Raising a lower bound with T1 and T2 operators, a few at a time: 7 electrons in 6 orbitals of Mn(CN)₄²⁻, with one electron added

Mn(CN)₄²⁻, tetrahedral at the metal. Bond lengths in Å: C4–N5 1.17. We keep 7 electrons in 6 localized ROHF/6-31G orbitals of the doublet, and freeze the other 72. Filled in the mean field: 1 = dz²(Mn), 2 = dx²−y²(Mn), 3 = π(C4–N5). Half filled: 4 = d(Mn). Empty: 5 = π*(C4–N5), 6 = d′(Mn).

Let a_p and b_p remove an up and a down electron from orbital p, and E_pq = a_p†a_q + b_p†b_q. Then H = Σ h_pq E_pq + ½ Σ (pq|rs) (E_pq E_rs − δ_qr E_ps) is defined by these rounded integrals, with h_pq = h_qp and (pq|rs) = (qp|rs) = (rs|pq). Any others are set to zero. That can drop small repulsion integrals, apart from their mean field, which we add to h. With that and the rounding, this H is only a model of the active space. Energies are in millihartree.
h11 = −3571, h22 = −3572, h33 = −1673, h44 = −3500, h55 = −1399, h66 = −3544, h13 = −6, h15 = 50, h23 = 20, h25 = −134, h26 = −1, h35 = −171, h36 = 67, h56 = −13
(11|11) = 814, (11|22) = 744, (11|33) = 198, (11|44) = 746, (11|55) = 223, (11|66) = 776, (22|22) = 814, (22|33) = 198, (22|44) = 746, (22|55) = 224, (22|66) = 762, (33|33) = 507, (33|44) = 201, (33|55) = 512, (33|66) = 198, (44|44) = 794, (44|55) = 226, (44|66) = 750, (55|55) = 550, (55|66) = 223, (66|66) = 831
(12|12) = 35, (14|14) = 28, (16|16) = 23, (24|24) = 28, (26|26) = 30, (35|35) = 153, (46|46) = 29
(11|15) = −14, (11|25) = 38, (11|26) = −6, (11|35) = 43, (11|36) = −16, (11|56) = 10, (22|15) = −12, (22|25) = 44, (22|35) = 44, (22|36) = −16, (22|56) = 10, (33|25) = −17, (33|35) = −48, (33|36) = 12, (44|15) = −12, (44|25) = 39, (44|26) = 11, (44|35) = 45, (44|36) = −15, (44|56) = 11, (55|15) = 6, (55|25) = −18, (55|35) = −13, (55|36) = 11, (66|12) = −8, (66|14) = 7, (66|15) = −13, (66|24) = 8, (66|25) = 40, (66|35) = 43, (66|36) = −18, (66|56) = 11
(12|46) = −10, (23|35) = −8, (24|46) = −6, (35|56) = 6

Here we add one electron, and keep the same orbitals and geometry.

E₀ is the lowest energy of this finite-basis H for 8 electrons with total spin 1. ⟨H⟩ is linear in the moments γ_pq = ⟨E_pq⟩ and Γ(pq|rs) = ⟨E_pq E_rs⟩ − δ_qr γ_ps, the spin-free one- and two-electron reduced density matrices (RDMs). As H is real, we can take the state to be real, with γ_pq = γ_qp and Γ(pq|rs) = Γ(rs|pq) = Γ(qp|sr). Minimizing ⟨H⟩ over all values of the moments that meet a chosen set of necessary conditions is a semidefinite program, and gives a lower bound (the variational 2-RDM method, or bootstrap).

Our operators are the excitations E_pq, the triplet excitations M_pq = √6 b_p†a_q, the singlet pairs S_pq = b_q a_p + b_p a_q, the triplet pairs T_pq = √6 a_q a_p, the hole pairs S† and T†, and c_p = √2 a_p and c†. The square roots only clear fractions. Averaging a state over all directions of its spin leaves γ and Γ unchanged, so we always do so, for trial states too. Then γ and Γ determine the averages of our operators' products, through ⟨a_p†a_q⟩ = γ_pq/2, ⟨a_p†b_r†b_s a_q⟩ = [2Γ(pq|rs) + Γ(ps|rq)]/6 and ⟨a_p†a_r†a_s a_q⟩ = [Γ(pq|rs) − Γ(ps|rq)]/6, and the same with a and b exchanged.

The N-representability conditions that we impose are:
- Sum rules, two for the number of electrons and one for the total spin: Σ γ_pp = 8, Σ_r Γ(pq|rr) = 7γ_pq and Σ Γ(pq|qp) = −20.
- The square O†O has ⟨O†O⟩ ≥ 0 for every real combination O of the operators in a chosen basis, so that their moment matrix ⟨A†B⟩ is positive semidefinite. It has a block for each type of operator, and the constant 1 counts as type E. Complete blocks give the P (S, T), Q (S†, T†) and G (E, M) conditions.

For a cubic operator O, the three-body terms cancel in the anticommutator {O†, O} = O†O + OO†, which we take as its square. So ⟨{O†, O}⟩ ≥ 0 is one more condition on the same moments (Erdahl). Cubic operators in the basis get blocks of their own, with entries ⟨{A†, B}⟩. The blocks Ec and Ma hold the products E_pq c_r (spin 1/2) and M_pq a_r (spin 3/2), and if complete they give the T2 condition. Sc and Ta hold S_pq c_r (spin 1/2) and T_pq a_r (spin 3/2), and give T1. Not all are independent, as S_pq c_r + S_qr c_p + S_rp c_q = 0.

This H is small enough to diagonalize, so we do that first. To make a trial state, we take the main kets of the exact lowest state, and optimize and round their amplitudes. This trial state, which we don't normalize, gives an upper bound. In its kets, pq creates the singlet pair a_p†b_q† + a_q†b_p†, pp creates a_p†b_p†, and a lone p creates a_p†.
ψ = 100|11 22 33 4 6⟩ − 62|11 25 33 4 6⟩ − 48|11 22 33 4 5⟩ + 38|15 22 33 4 6⟩ − 26|11 26 33 4 5⟩ + 20|11 33 66 2 4⟩ + 20|16 22 33 4 5⟩ + 17|22 33 44 1 6⟩ − 17|22 33 66 1 4⟩ − 14|11 22 55 4 6⟩ − 14|25 33 44 1 6⟩ − 9|11 33 46 2 5⟩ + 8|22 33 46 1 5⟩ + 7|11 33 66 4 5⟩ − 6|11 22 35 4 6⟩ + 6|11 33 44 2 6⟩ − 5|22 33 44 1 5⟩ + 5|22 33 66 4 5⟩ + 4|25 33 66 1 4⟩ − 4|33 44 66 1 2⟩ − 3|11 55 66 2 4⟩ − 3|12 33 44 5 6⟩ − 3|26 33 44 1 5⟩ − 2|11 22 55 3 4⟩ + 2|11 22 66 3 4⟩ − 2|11 33 55 4 6⟩ − 2|22 44 55 1 6⟩ + 2|22 55 66 1 4⟩ + |11 23 55 4 6⟩ + |11 33 55 2 4⟩ − |11 44 55 2 6⟩ − |12 33 55 4 6⟩ − |22 33 55 1 4⟩ − |22 35 44 1 6⟩
Its energy is U ≈ −10673.464. The orbitals hold 1.86, 1.70, 1.98, 1.03, 0.50 and 0.93 electrons. By the gap we mean U minus the lower bound, and by a gain or loss a rise or fall of the lower bound. We also use E₀ to judge our progress and decide when to stop.

We start with every linear and quadratic operator in the basis. The bound is then −10692.18.

At each step we look for single operators or small groups that would rule out the current minimizer, and shortlist them, mainly by cheap estimates that use ψ. We try each candidate by solving again, and keep the one that raises the bound most per operator. Those that we show or work through are picked afterwards: the winner, and a sample that favours large gains and violations. Choices are made before rounding, and ties or very near ties are broken arbitrarily. Gains, losses and computed bounds follow from the rounded gaps, so a very small gain or loss shows as zero. Moments, matrix entries, weights and other diagnostics are each rounded from unrounded values, so they can disagree in the last digits, or show as zero when small. Numbers are computed in floating point unless they are called proved. Proved bounds are rounded outwards, and the windows between them come from the printed numbers. By the minimizer we mean the optimal moments, taken near their analytic centre if they aren't unique.

The dual solution is a certificate: it writes ⟨H⟩ as the bound plus nonnegative terms, such as weighted squares. A term's slack is its value in ψ, so the slacks add up to the gap and show where the bound, or ψ, falls short. In a tight certificate, an operator's square can therefore have a large weight only if the operator nearly annihilates ψ. A certificate's split into squares isn't unique, so squares that we quote in different places can come from different splits. If a square averages to −v at the minimizer, forcing it up to zero should raise the bound by about kv²/2, where k is its stiffness. A new operator often gains more than that, since it allows other squares too. One extra solve gives the stiffness of every square: 1/k = gᵀ(∇²Φ)⁻¹g, where g is the gradient of that average with respect to the independent moments, and Φ = −μ Σ log det is the interior-point solver's barrier, summed over the blocks and scalar inequalities, at the central path's point with μ = gap/200.

Step 1. The gap is 18.72. We try 12 candidates, and show 6.
Terms with most slack, taking at most one from each block: the square of E55 + 0.97 E33 − 0.3 E25 − 2.52 + … with weight 192 has 11.5; the square of S55 + 0.1 S33 + 0.03 S26 + 0.03 S36 + … with weight 106 has 2.5.
add | lowest eigenvector of the enlarged matrix | eigenvalue −v | eigenvector's square in ψ | k | kv²/2 | gain
M13a5, M23a5, M63a5 | 0.8 M23a5 + 0.5 M63a5 − 0.5 M13a5 | −0.18 | 0.048 | 140 | 2.3 | 2.75
M23a5 | M23a5 | −0.024 | 0.078 | 93 | 0.03 | 0.03
M23a5, M63a5 | 0.9 M23a5 + 0.4 M63a5 | −0.14 | 0.039 | 150 | 1.5 | 2.03
M23a5, M63a6 | M23a5 − 0.1 M63a6 | −0.052 | 0.044 | 93 | 0.13 | 0.18
S55c3 | S55c3 | −0.29 | 0.005 | 410 | 17 | 12.69
S56c2, S66c1, S66c2 | 0.8 S66c2 − 0.6 S66c1 + 0.1 S56c2 | −0.10 | 0.11 | 45 | 0.23 | 0.29
We keep S55c3, which takes three electrons from π(C4–N5) and π*(C4–N5).

Step 2. The gap is 6.03. We try 31 candidates, and show 7.
Slack in each block or other part of the certificate, leaving out any that rounds to zero: E 2.3, M 1.4, S 0.3, S† 1.5, T† 0.1, Sc 0.4.
Terms with most slack: the square of E55 + 0.64 E33 − 0.45 E25 − 1.78 + … with weight 62 has 1.3; the square of M25 + 0.52 M65 − 0.32 M15 − 0.16 M35 + … with weight 15 has 0.8; the square of S24† + 0.94 S26† + 0.92 S35† + 0.88 S12† + … with weight 4.9 has 0.6.
The minimizer has γ55 = 0.54 (0.50 in ψ). For A = S55c3 and B = S15c3,
⟨{A†, A}⟩ = 8 − 4γ33 − 8γ55 + 4Γ(33|55) + 4Γ(55|55) = 0
⟨{A†, B}⟩ = −4γ15 + 2Γ(15|33) + 4Γ(15|55) = −0.084, ⟨{B†, B}⟩ = 4 − 2γ11 − 2γ33 − 2γ55 + Γ(11|33) + 2Γ(11|55) + 2Γ(15|51) + Γ(33|55) = 1.14
So O = A + 0.1B has ⟨{O†, O}⟩ = −0.0054, against 0.014 in ψ.
Adding S15c3 would give the enlarged matrix the lowest eigenvalue −0.0062, whose eigenvector's square has stiffness 2400, which suggests a gain of 0.05. It gains 0.14.
Other candidates:
add | eigenvector | −v | in ψ | k | kv²/2 | gain
S25c3 | S55c3 − 0.1 S25c3 | −0.029 | 0.020 | 860 | 0.36 | 0.82
S26c5, S55c6, S66c5 | 0.8 S66c5 + 0.4 S55c6 + 0.4 S26c5 + 0.2 S55c3 | −0.093 | 0.039 | 38 | 0.16 | 0.48
S33c5 | S55c3 + 0.08 S33c5 | −0.014 | 0.012 | 2100 | 0.21 | 0.46
S33c6 | S55c3 − 0.05 S33c6 | −0.0091 | 0.0093 | 2400 | 0.10 | 0.29
S55c6, S66c5 | 0.8 S66c5 + 0.4 S55c6 + 0.3 S55c3 | −0.059 | 0.025 | 33 | 0.06 | 0.34
S56c3 | S55c3 + 0.06 S56c3 | −0.0039 | 0.0057 | 3900 | 0.03 | 0.09
We keep S25c3, which takes three electrons from dx²−y²(Mn), π(C4–N5) and π*(C4–N5). The new certificate has S25c3 in the square of S55c3 − 0.05 S25c3, with weight 83, and its cross terms with S25c3 supply −15 of the coefficient −34 of Γ(25|33) in ⟨H⟩.

Step 3. The gap is 5.21. We try 31 candidates, and show 8.
The minimizer has γ55 = 0.531 (0.498 in ψ). For A = S55c3, B = S36c5 and C = S25c3,
⟨{A†, A}⟩ = 8 − 4γ33 − 8γ55 + 4Γ(33|55) + 4Γ(55|55) = 0.003
⟨{A†, B}⟩ = 2γ56 − 2Γ(33|56) − 2Γ(35|63) − 2Γ(55|56) = 0.067, ⟨{B†, B}⟩ = 4 − 2γ33 − 2γ55 − 2γ66 + Γ(33|55) + 2Γ(33|66) + 2Γ(36|63) + Γ(55|66) = 0.44
⟨{A†, C}⟩ = −4γ25 + 2Γ(25|33) + 4Γ(25|55) = 0.066, ⟨{B†, C}⟩ = γ26 − Γ(23|36) − Γ(25|56) − Γ(26|33) − Γ(26|55) = −0.24, ⟨{C†, C}⟩ = 4 − 2γ22 − 2γ33 − 2γ55 + Γ(22|33) + 2Γ(22|55) + 2Γ(25|52) + Γ(33|55) = 1.44
So O = A − 0.2B − 0.1C has ⟨{O†, O}⟩ = −0.015, against 0.012 in ψ.
Adding S36c5 would give eigenvalue −0.014 and stiffness 1800, so we expect 0.18. It gains 0.48.
Other candidates:
add | eigenvector | −v | in ψ | k | kv²/2 | gain
S26c5, S55c6, S66c5 | 0.8 S66c5 + 0.4 S55c6 + 0.3 S26c5 + 0.3 S55c3 + … | −0.070 | 0.036 | 47 | 0.12 | 0.40
S33c6 | S55c3 − 0.05 S33c6 − 0.04 S25c3 | −0.0081 | 0.0079 | 2700 | 0.09 | 0.27
S36c2 | S55c3 − 0.06 S25c3 + 0.04 S36c2 | −0.0022 | 0.0051 | 31000 | 0.08 | 0.13
S55c6 | S55c3 + 0.05 S55c6 − 0.04 S25c3 | −0.0045 | 0.0045 | 12000 | 0.12 | 0.23
S55c6, S56c2, S66c5 | 0.9 S66c5 + 0.4 S55c6 + 0.3 S55c3 − 0.1 S56c2 + … | −0.056 | 0.017 | 37 | 0.06 | 0.30
S55c6, S66c5 | 0.8 S66c5 + 0.4 S55c6 + 0.4 S55c3 + … | −0.045 | 0.024 | 42 | 0.04 | 0.28
S56c3 | S55c3 + 0.1 S56c3 − 0.09 S25c3 | −0.020 | 0.010 | 760 | 0.15 | 0.45
We keep S36c5, which takes three electrons from π(C4–N5), π*(C4–N5) and d′(Mn). The new certificate has S36c5 in the square of S55c3 − 0.07 S36c5 − 0.05 S25c3, with weight 88, and its cross terms with S36c5 supply −24 of the coefficient −26 of γ56 in ⟨H⟩.

Step 4. The gap is 4.73. We try 30 candidates, and show 8.
(a) The minimizer has γ55 = 0.527 (0.498 in ψ) and γ66 = 0.947 (0.930 in ψ). For A = S66c5, B = S55c6 and C = S26c5,
⟨{A†, A}⟩ = 8 − 4γ55 − 8γ66 + 4Γ(55|66) + 4Γ(66|66) = 0.42
⟨{A†, B}⟩ = 4γ56 − 4Γ(55|56) − 4Γ(56|66) = −0.99, ⟨{B†, B}⟩ = 8 − 8γ55 − 4γ66 + 4Γ(55|55) + 4Γ(55|66) = 1.95
⟨{A†, C}⟩ = −4γ26 + 2Γ(26|55) + 4Γ(26|66) = 0.01, ⟨{B†, C}⟩ = 2γ25 − 2Γ(25|55) − 2Γ(25|66) − 2Γ(26|65) = −0.20, ⟨{C†, C}⟩ = 4 − 2γ22 − 2γ55 − 2γ66 + Γ(22|55) + 2Γ(22|66) + 2Γ(26|62) + Γ(55|66) = 0.18
So O = A + 0.5B + 0.3C has ⟨{O†, O}⟩ = −0.12, against 0.047 in ψ.
Adding S26c5, S55c6 and S66c5 would give eigenvalue −0.10 and stiffness 47, so we expect 0.24. They gain 0.46, and separately they gain 0.01, 0.25 and 0.13.
(b) The minimizer has γ55 = 0.527 (0.498 in ψ) and γ66 = 0.947 (0.930 in ψ). For A = S66c5 and B = S55c6,
⟨{A†, A}⟩ = 8 − 4γ55 − 8γ66 + 4Γ(55|66) + 4Γ(66|66) = 0.42
⟨{A†, B}⟩ = 4γ56 − 4Γ(55|56) − 4Γ(56|66) = −0.99, ⟨{B†, B}⟩ = 8 − 8γ55 − 4γ66 + 4Γ(55|55) + 4Γ(55|66) = 1.95
So O = A + 0.5B has ⟨{O†, O}⟩ = −0.083, against 0.037 in ψ.
Adding S55c6 and S66c5 would give eigenvalue −0.079 and stiffness 38, so we expect 0.12. They gain 0.35, and separately they gain 0.25 and 0.13.
(c) The minimizer has γ55 = 0.527 (0.498 in ψ). For A = S55c3 and B = S33c5,
⟨{A†, A}⟩ = 8 − 4γ33 − 8γ55 + 4Γ(33|55) + 4Γ(55|55) = 0.005
⟨{A†, B}⟩ = 4γ35 − 4Γ(33|35) − 4Γ(35|55) = −0.185, ⟨{B†, B}⟩ = 8 − 8γ33 − 4γ55 + 4Γ(33|33) + 4Γ(33|55) = 1.95
So O = A + 0.1B has ⟨{O†, O}⟩ = −0.013, against 0.017 in ψ.
Adding S33c5 would give eigenvalue −0.016 and stiffness 1400, so we expect 0.18. It gains 0.45.
Gains from other candidates: S15c3 → 0.14; S16c3 → 0.06; S26c3 → 0.08; S33c2 → 0.08; S46c3 → 0.01.
We keep S33c5, which takes three electrons from π(C4–N5) and π*(C4–N5).

Step 5. The gap is 4.28. We try 30 candidates, and show 6.
Terms with most slack: the square of E55 − 0.58 E66 + 0.52 E33 − 1.26 + … with weight 29 has 0.6; the square of M25 + 0.7 M55 + 0.63 M65 − 0.36 M15 + … with weight 6.0 has 0.6; the square of S35† + 0.77 S26† + 0.67 S12† + 0.39 S66† + … with weight 8.1 has 0.5.
The minimizer has γ66 = 0.947 (0.930 in ψ) and γ55 = 0.521 (0.498 in ψ). For A = S66c5, B = S55c6 and C = S26c5,
⟨{A†, A}⟩ = 8 − 4γ55 − 8γ66 + 4Γ(55|66) + 4Γ(66|66) = 0.42
⟨{A†, B}⟩ = 4γ56 − 4Γ(55|56) − 4Γ(56|66) = −0.98, ⟨{B†, B}⟩ = 8 − 8γ55 − 4γ66 + 4Γ(55|55) + 4Γ(55|66) = 1.95
⟨{A†, C}⟩ = −4γ26 + 2Γ(26|55) + 4Γ(26|66) = 0.02, ⟨{B†, C}⟩ = 2γ25 − 2Γ(25|55) − 2Γ(25|66) − 2Γ(26|65) = −0.20, ⟨{C†, C}⟩ = 4 − 2γ22 − 2γ55 − 2γ66 + Γ(22|55) + 2Γ(22|66) + 2Γ(26|62) + Γ(55|66) = 0.17
So O = A + 0.5B + 0.3C has ⟨{O†, O}⟩ = −0.11, against 0.047 in ψ.
Adding S26c5, S55c6 and S66c5 would give eigenvalue −0.10 and stiffness 51, so we expect 0.26. They gain 0.45, and separately they gain 0.00, 0.22 and 0.10.
Other candidates:
add | eigenvector | −v | in ψ | k | kv²/2 | gain
M33a6 | M33a6 | −0.012 | 0.012 | 170 | 0.01 | 0.02
S13c5 | S55c3 − 0.07 S36c5 − 0.05 S25c3 − 0.04 S13c5 + … | −0.0016 | 0.0039 | 21000 | 0.03 | 0.07
S55c6 | S55c3 − 0.06 S36c5 − 0.05 S25c3 + 0.05 S55c6 + … | −0.0041 | 0.0034 | 12000 | 0.10 | 0.22
S55c6, S56c2, S66c5 | 0.9 S66c5 + 0.4 S55c6 + 0.2 S55c3 + 0.1 S36c5 + … | −0.088 | 0.022 | 42 | 0.16 | 0.36
S55c6, S66c5 | 0.9 S66c5 + 0.4 S55c6 + 0.2 S55c3 + 0.1 S36c5 + … | −0.077 | 0.031 | 42 | 0.12 | 0.32
We keep S55c6, which takes three electrons from π*(C4–N5) and d′(Mn).

Step 6. The gap is 4.06. We try 27 candidates, and show 9.
The minimizer has γ55 = 0.523 (0.498 in ψ). For A = S55c3, B = S15c3, C = S36c5 and D = S25c3,
⟨{A†, A}⟩ = 8 − 4γ33 − 8γ55 + 4Γ(33|55) + 4Γ(55|55) = 0.0082
⟨{A†, B}⟩ = −4γ15 + 2Γ(15|33) + 4Γ(15|55) = −0.087, ⟨{B†, B}⟩ = 4 − 2γ11 − 2γ33 − 2γ55 + Γ(11|33) + 2Γ(11|55) + 2Γ(15|51) + Γ(33|55) = 1.12
⟨{A†, C}⟩ = 2γ56 − 2Γ(33|56) − 2Γ(35|63) − 2Γ(55|56) = 0.027, ⟨{B†, C}⟩ = γ16 − Γ(13|36) − Γ(15|56) − Γ(16|33) − Γ(16|55) = 0.14, ⟨{C†, C}⟩ = 4 − 2γ33 − 2γ55 − 2γ66 + Γ(33|55) + 2Γ(33|66) + 2Γ(36|63) + Γ(55|66) = 0.46
⟨{A†, D}⟩ = −4γ25 + 2Γ(25|33) + 4Γ(25|55) = 0.058, ⟨{B†, D}⟩ = −2γ12 + Γ(12|33) + 2Γ(12|55) + 2Γ(15|52) = −0.24, ⟨{C†, D}⟩ = γ26 − Γ(23|36) − Γ(25|56) − Γ(26|33) − Γ(26|55) = −0.22, ⟨{D†, D}⟩ = 4 − 2γ22 − 2γ33 − 2γ55 + Γ(22|33) + 2Γ(22|55) + 2Γ(25|52) + Γ(33|55) = 1.44
So O = A + 0.1B − 0.1C − 0.04D has ⟨{O†, O}⟩ = −0.0038, against 0.011 in ψ.
Adding S15c3 would give eigenvalue −0.0064 and stiffness 1900, so we expect 0.04. It gains 0.11.
Other candidates:
add | eigenvector | −v | in ψ | k | kv²/2 | gain
M33a6 | M33a6 | −0.010 | 0.012 | 130 | 0.01 | 0.00
S25c6 | S55c3 − 0.07 S36c5 − 0.05 S25c3 − 0.03 S25c6 + … | −0.00053 | 0.0024 | 120000 | 0.02 | 0.03
S35c6 | S55c3 − 0.08 S35c6 − 0.07 S36c5 − 0.06 S25c3 + … | −0.0026 | 0.0020 | 16000 | 0.05 | 0.12
S26c3 | S55c3 − 0.1 S26c3 − 0.09 S25c3 + 0.03 S55c6 + … | −0.0076 | 0.0063 | 1400 | 0.04 | 0.12
S26c5 | S55c3 − 0.07 S36c5 − 0.05 S25c3 + 0.05 S26c5 + … | −0.00035 | 0.0023 | 190000 | 0.01 | 0.02
S46c3 | S55c3 + 0.1 S46c3 − 0.07 S36c5 − 0.05 S25c3 + … | −0.0026 | 0.0043 | 560 | <0.01 | 0.00
S56c3 | S55c3 + 0.08 S56c3 − 0.06 S25c3 + 0.03 S55c6 + … | −0.0026 | 0.0020 | 16000 | 0.05 | 0.12
S66c5 | 0.9 S66c5 + 0.4 S55c6 + 0.1 S36c5 + 0.08 S55c3 + … | −0.073 | 0.030 | 37 | 0.10 | 0.10
We keep S35c6, which takes three electrons from π(C4–N5), π*(C4–N5) and d′(Mn).

Step 7. The gap is 3.94. We try 27 candidates, and show 9.
(a) The minimizer has γ55 = 0.522 (0.498 in ψ). For A = S55c3, B = S15c3, C = S36c5 and D = S25c3,
⟨{A†, A}⟩ = 8 − 4γ33 − 8γ55 + 4Γ(33|55) + 4Γ(55|55) = 0.0074
⟨{A†, B}⟩ = −4γ15 + 2Γ(15|33) + 4Γ(15|55) = −0.095, ⟨{B†, B}⟩ = 4 − 2γ11 − 2γ33 − 2γ55 + Γ(11|33) + 2Γ(11|55) + 2Γ(15|51) + Γ(33|55) = 1.12
⟨{A†, C}⟩ = 2γ56 − 2Γ(33|56) − 2Γ(35|63) − 2Γ(55|56) = 0.016, ⟨{B†, C}⟩ = γ16 − Γ(13|36) − Γ(15|56) − Γ(16|33) − Γ(16|55) = 0.14, ⟨{C†, C}⟩ = 4 − 2γ33 − 2γ55 − 2γ66 + Γ(33|55) + 2Γ(33|66) + 2Γ(36|63) + Γ(55|66) = 0.46
⟨{A†, D}⟩ = −4γ25 + 2Γ(25|33) + 4Γ(25|55) = 0.057, ⟨{B†, D}⟩ = −2γ12 + Γ(12|33) + 2Γ(12|55) + 2Γ(15|52) = −0.24, ⟨{C†, D}⟩ = γ26 − Γ(23|36) − Γ(25|56) − Γ(26|33) − Γ(26|55) = −0.22, ⟨{D†, D}⟩ = 4 − 2γ22 − 2γ33 − 2γ55 + Γ(22|33) + 2Γ(22|55) + 2Γ(25|52) + Γ(33|55) = 1.44
So O = A + 0.1B − 0.1C − 0.04D has ⟨{O†, O}⟩ = −0.0039, against 0.011 in ψ.
Adding S15c3 would give eigenvalue −0.0084 and stiffness 1400, so we expect 0.05. It gains 0.15.
(b) The minimizer has γ66 = 0.949 (0.930 in ψ) and γ55 = 0.522 (0.498 in ψ). For A = S66c5 and B = S55c6,
⟨{A†, A}⟩ = 8 − 4γ55 − 8γ66 + 4Γ(55|66) + 4Γ(66|66) = 0.40
⟨{A†, B}⟩ = 4γ56 − 4Γ(55|56) − 4Γ(56|66) = −0.98, ⟨{B†, B}⟩ = 8 − 8γ55 − 4γ66 + 4Γ(55|55) + 4Γ(55|66) = 1.94
So O = A + 0.5B has ⟨{O†, O}⟩ = −0.10, against 0.037 in ψ.
Adding S66c5 would give eigenvalue −0.085 and stiffness 36, so we expect 0.13. It gains 0.13.
Gains from other candidates: M33a6 → 0.01; S13c5 → 0.11; S13c6 → 0.05; S16c3 → 0.08; S26c3 → 0.08; S35c1 → 0.11; S55c2 → 0.02.
We keep S15c3, which takes three electrons from dz²(Mn), π(C4–N5) and π*(C4–N5).

Step 8. The gap is 3.79. We try 27 candidates, and show 4.
Slack by part: E 1.20, M 1.26, S 0.09, S† 0.97, T† 0.16, Sc 0.11.
(a) The minimizer has γ66 = 0.952 (0.930 in ψ) and γ55 = 0.521 (0.498 in ψ). For A = S66c5 and B = S55c6,
⟨{A†, A}⟩ = 8 − 4γ55 − 8γ66 + 4Γ(55|66) + 4Γ(66|66) = 0.39
⟨{A†, B}⟩ = 4γ56 − 4Γ(55|56) − 4Γ(56|66) = −0.97, ⟨{B†, B}⟩ = 8 − 8γ55 − 4γ66 + 4Γ(55|55) + 4Γ(55|66) = 1.94
So O = A + 0.5B has ⟨{O†, O}⟩ = −0.10, against 0.037 in ψ.
Adding S66c5 would give eigenvalue −0.085 and stiffness 35, so we expect 0.13. It gains 0.13.
(b) The minimizer has γ55 = 0.521 (0.498 in ψ). For A = S55c3, B = S25c3, C = S26c3 and D = S55c6,
⟨{A†, A}⟩ = 8 − 4γ33 − 8γ55 + 4Γ(33|55) + 4Γ(55|55) = 0.00762
⟨{A†, B}⟩ = −4γ25 + 2Γ(25|33) + 4Γ(25|55) = 0.0576, ⟨{B†, B}⟩ = 4 − 2γ22 − 2γ33 − 2γ55 + Γ(22|33) + 2Γ(22|55) + 2Γ(25|52) + Γ(33|55) = 1.44
⟨{A†, C}⟩ = 4Γ(25|65) = 0.0354, ⟨{B†, C}⟩ = −2γ56 + 2Γ(22|56) + 2Γ(25|62) + Γ(33|56) = −0.739, ⟨{C†, C}⟩ = 4 − 2γ22 − 2γ33 − 2γ66 + Γ(22|33) + 2Γ(22|66) + 2Γ(26|62) + Γ(33|66) = 1.27
⟨{A†, D}⟩ = −4γ36 + 4Γ(36|55) = −0.061, ⟨{B†, D}⟩ = 2Γ(25|36) = −0.01, ⟨{C†, D}⟩ = −2Γ(25|35) = 0.01, ⟨{D†, D}⟩ = 8 − 8γ55 − 4γ66 + 4Γ(55|55) + 4Γ(55|66) = 1.94
So O = A − 0.08B − 0.07C + 0.03D has ⟨{O†, O}⟩ = −0.0013, against 0.0034 in ψ.
Adding S26c3 would give eigenvalue −0.0027 and stiffness 2700, so we expect 0.01. It gains 0.04.
Gains from other candidates: M33a6 → 0.00; S44c3 → 0.01.
We keep S66c5, which takes three electrons from π*(C4–N5) and d′(Mn). The new certificate has S66c5 in the square of S66c5 + 0.75 S55c3 + 0.51 S55c6 − 0.1 S35c6 + …, with weight 1.9.

Step 9. The gap is 3.66. We try 31 candidates, and show 6.
add | eigenvector | −v | in ψ | k | kv²/2 | gain
S16c2 | 0.9 S66c5 + 0.4 S55c6 + 0.1 S36c5 − 0.05 S16c2 + … | −0.0030 | 0.025 | 200 | <0.01 | 0.00
S26c1 | 0.9 S66c5 + 0.4 S55c6 + 0.1 S36c5 + 0.06 S26c1 + … | −0.0036 | 0.027 | 200 | <0.01 | 0.00
S26c5 | 0.8 S66c5 + 0.4 S55c6 + 0.4 S26c5 + 0.1 S36c5 + … | −0.040 | 0.044 | 140 | 0.11 | 0.11
S56c2 | 0.9 S66c5 + 0.4 S55c6 − 0.1 S56c2 + 0.1 S36c5 + … | −0.011 | 0.019 | 180 | 0.01 | 0.03
S56c2, S66c1, S66c2 | 0.7 S66c5 − 0.6 S66c2 − 0.3 S56c2 + 0.2 S55c6 + … | −0.064 | 0.030 | 55 | 0.11 | 0.16
S56c2, S66c2 | 0.7 S66c5 − 0.6 S66c2 − 0.4 S56c2 + 0.2 S55c6 + … | −0.059 | 0.027 | 60 | 0.10 | 0.15
We keep S26c5, which takes three electrons from dx²−y²(Mn), π*(C4–N5) and d′(Mn).

Step 10. The gap is 3.55. We try 48 candidates, and show 10.
(a) The minimizer has γ66 = 0.947 (0.930 in ψ) and Γ(25|66) = −0.461 (−0.486 in ψ; coefficient 80 in ⟨H⟩). For A = S66c2, B = S56c2, C = S66c5 and D = S66c3,
⟨{A†, A}⟩ = 8 − 4γ22 − 8γ66 + 4Γ(22|66) + 4Γ(66|66) = 0.165
⟨{A†, B}⟩ = −4γ56 + 2Γ(22|56) + 4Γ(56|66) = −0.305, ⟨{B†, B}⟩ = 4 − 2γ22 − 2γ55 − 2γ66 + Γ(22|55) + Γ(22|66) + 2Γ(55|66) + 2Γ(56|65) = 0.98
⟨{A†, C}⟩ = −4γ25 + 4Γ(25|66) = 0.042, ⟨{B†, C}⟩ = 2γ26 + 2Γ(25|56) − 2Γ(26|66) = 0.473, ⟨{C†, C}⟩ = 8 − 4γ55 − 8γ66 + 4Γ(55|66) + 4Γ(66|66) = 0.48
⟨{A†, D}⟩ = −4γ23 + 4Γ(23|66) = −0.03, ⟨{B†, D}⟩ = 2Γ(23|56) = −0.02, ⟨{C†, D}⟩ = −4γ35 + 4Γ(35|66) = −0.02, ⟨{D†, D}⟩ = 8 − 4γ33 − 8γ66 + 4Γ(33|66) + 4Γ(66|66) = 0.27
So O = A + 0.6B − 0.6C + 0.1D has ⟨{O†, O}⟩ = −0.070, against 0.049 in ψ.
Adding S56c2, S66c2 and S66c3 would give eigenvalue −0.061 and stiffness 54, so we expect 0.10. They gain 0.16, and separately they gain 0.02, 0.01 and 0.04.
(b) The minimizer has γ66 = 0.947 (0.930 in ψ) and Γ(25|66) = −0.461 (−0.486 in ψ; coefficient 80 in ⟨H⟩). For A = S66c2, B = S56c2 and C = S66c5,
⟨{A†, A}⟩ = 8 − 4γ22 − 8γ66 + 4Γ(22|66) + 4Γ(66|66) = 0.165
⟨{A†, B}⟩ = −4γ56 + 2Γ(22|56) + 4Γ(56|66) = −0.305, ⟨{B†, B}⟩ = 4 − 2γ22 − 2γ55 − 2γ66 + Γ(22|55) + Γ(22|66) + 2Γ(55|66) + 2Γ(56|65) = 0.98
⟨{A†, C}⟩ = −4γ25 + 4Γ(25|66) = 0.042, ⟨{B†, C}⟩ = 2γ26 + 2Γ(25|56) − 2Γ(26|66) = 0.47, ⟨{C†, C}⟩ = 8 − 4γ55 − 8γ66 + 4Γ(55|66) + 4Γ(66|66) = 0.48
So O = A + 0.6B − 0.6C has ⟨{O†, O}⟩ = −0.064, against 0.046 in ψ.
Adding S56c2 and S66c2 would give eigenvalue −0.053 and stiffness 56, so we expect 0.08. They gain 0.13, and separately they gain 0.02 and 0.01.
Gains from other candidates: M23a6, M32a6 and M33a6 → 0.01; M23a6 and M33a6 → 0.00; S22c6 → 0.02; S44c3 → 0.01; S46c2 and S46c5 → 0.00; S46c5 and S55c4 → 0.03; S46c5, S55c4 and S66c4 → 0.05; S66c3 → 0.04.
We keep S56c2 and S66c2.

Step 11. The gap is 3.42. We try 40 candidates, and show 5.
Gains from some candidates: S12c3 → 0.03; S23c6 → 0.03; S55c1 and S55c2 → 0.03; S56c1 → 0.03; S66c3 → 0.03.
A larger group can help where its members can't. So when progress is slow, we may also add many of a block's operators at once, and repeatedly drop those that the certificate needs least. Of the groups along the way that are small enough for one step (never over 14) and keep over 15% of the gain that the pruning starts with, we take the one that gains most per operator. Blocks that are hardly violated or lack fewer than four operators are left out. A dash means that the operators added gain too little to be worth pruning, or that pruning left no such group. In blocks Ec, Ma and Sc the pruning starts from only 64 of the missing operators.
block | lowest eigenvalue if complete | missing operators | gain from all | group left by pruning | its gain | per operator
Ec | −0.15 | 216 | 2.65 | E11c2, E11c4, E14c2, E14c6, E22c4, E24c2, E24c6, E54c1, E54c5, E55c4, E56c4, E64c2, E64c5, E64c6 | 0.38 | 0.027
Ma | −0.10 | 90 | 1.20 | M12a5, M15a6, M22a5, M24a5, M25a6, M44a5, M51a5, M51a6, M52a5, M52a6, M55a6, M62a5, M62a6, M65a6 | 0.48 | 0.034
Sc | −0.19 | 79 | 1.62 | S11c6, S22c5, S23c6, S26c1, S33c2, S55c1, S55c2, S66c1 | 0.22 | 0.028
We keep M12a5, M15a6, M22a5, M24a5, M25a6, M44a5, M51a5, M51a6, M52a5, M52a6, M55a6, M62a5, M62a6 and M65a6.

Step 12. The gap is 2.943. We try 49 candidates, and show 8.
add | eigenvector | −v | in ψ | k | kv²/2 | gain
M51a2, M52a3 | 0.7 M52a5 + 0.5 M52a6 + 0.3 M55a6 + 0.2 M22a5 + … | −0.014 | 0.047 | 150 | 0.015 | 0.057
M61a2 | 0.6 M22a5 + 0.5 M52a5 + 0.4 M62a5 + 0.06 M61a2 + … | −0.0059 | 0.040 | 2000 | 0.035 | 0.061
M61a5 | 0.5 M55a6 − 0.5 M62a5 − 0.4 M52a5 + 0.2 M61a5 + … | −0.0094 | 0.045 | 550 | 0.024 | 0.065
M61a5, M61a6 | 0.5 M52a5 + 0.5 M62a5 + 0.4 M22a5 − 0.3 M51a5 + … | −0.017 | 0.039 | 650 | 0.094 | 0.150
S23c6 | 0.8 S66c5 − 0.4 S66c2 + 0.3 S55c6 − 0.07 S23c6 + … | −0.0041 | 0.030 | 570 | 0.005 | 0.013
S46c2, S46c5, S55c4 | 0.8 S46c5 − 0.4 S66c5 + 0.2 S55c4 + 0.2 S46c2 + … | −0.028 | 0.014 | 86 | 0.034 | 0.040
S46c5, S55c4, S66c4 | 0.8 S46c5 − 0.5 S66c5 + 0.2 S55c4 − 0.2 S55c6 + … | −0.028 | 0.017 | 75 | 0.029 | 0.036
S66c3 | 0.7 S55c3 + 0.4 S66c3 − 0.3 S66c5 − 0.3 S36c5 + … | −0.016 | 0.013 | 150 | 0.019 | 0.039
We keep M61a5 and M61a6.

At steps 6, 10 and 12 we also tried adding many operators at once and pruning them, but got no better small group. With 27 operators added, the bound is −10676.257 and the gap is 2.793. We stop here to keep the program small.

To judge what completing one block would gain, we can add up kv²/2 over the negative eigenvectors that it would have at the last minimizer:
block | lowest eigenvalue | Σ kv²/2 | gain
Ec | −0.11 | 4.9 | 2.027
Ma | −0.045 | 0.37 | 0.569
Sc | −0.14 | 0.88 | 1.048
Ta | 0.035 | 0 | 0.000
Completing every cubic block would leave a gap of 0.688.

The sum-of-squares certificate for the conditions that we chose, rounded to rational numbers and verified in exact arithmetic, proves E₀ ≥ −10676.257. These are some of its main squares:
weight | operator | slack
201 | S33† + 0.16 S55† + 0.06 S36† − 0.03 S25† + … | 0.04
34 | E55 + 0.56 E33 − 0.55 E25 − 2.2 + … | 0.28
2.2 | M55 + 0.84 M56 + 0.72 M15 − 0.63 M25 + … | 0.22
96 | S55c3 − 0.06 S36c5 − 0.05 S35c6 − 0.05 S25c3 + … | 0.09
3.9 | M22a5 + 0.98 M52a5 + 0.77 M62a5 − 0.56 M51a5 + … | 0.48
2.6 | S66c5 − 0.53 S66c2 + 0.38 S55c6 − 0.37 S56c2 + … | 0.12
To see why S33† and S55† go together, note that S33†|11 22 55 4 6⟩ = S55†|11 22 33 4 6⟩. These kets have amplitudes −14 and 100 in ψ, so they cancel in S33† + 0.14 S55†. Its square averages to 0.00014 in ψ, against 0.040 for S33† alone.
Note that M55|11 22 33 4 5⟩ = M56|11 22 33 4 6⟩. These kets have amplitudes −48 and 100 in ψ, so they cancel in M55 + 0.48 M56. Its square averages to 0.89 in ψ, against 1.4 for M55 alone.

With the trial state, we have proved −10676.257 ≤ E₀ ≤ −10673.463, a window of 2.794. Our earlier diagonalization gave E₀ ≈ −10673.869, so the lower bound is off by 2.388 and the upper by 0.406.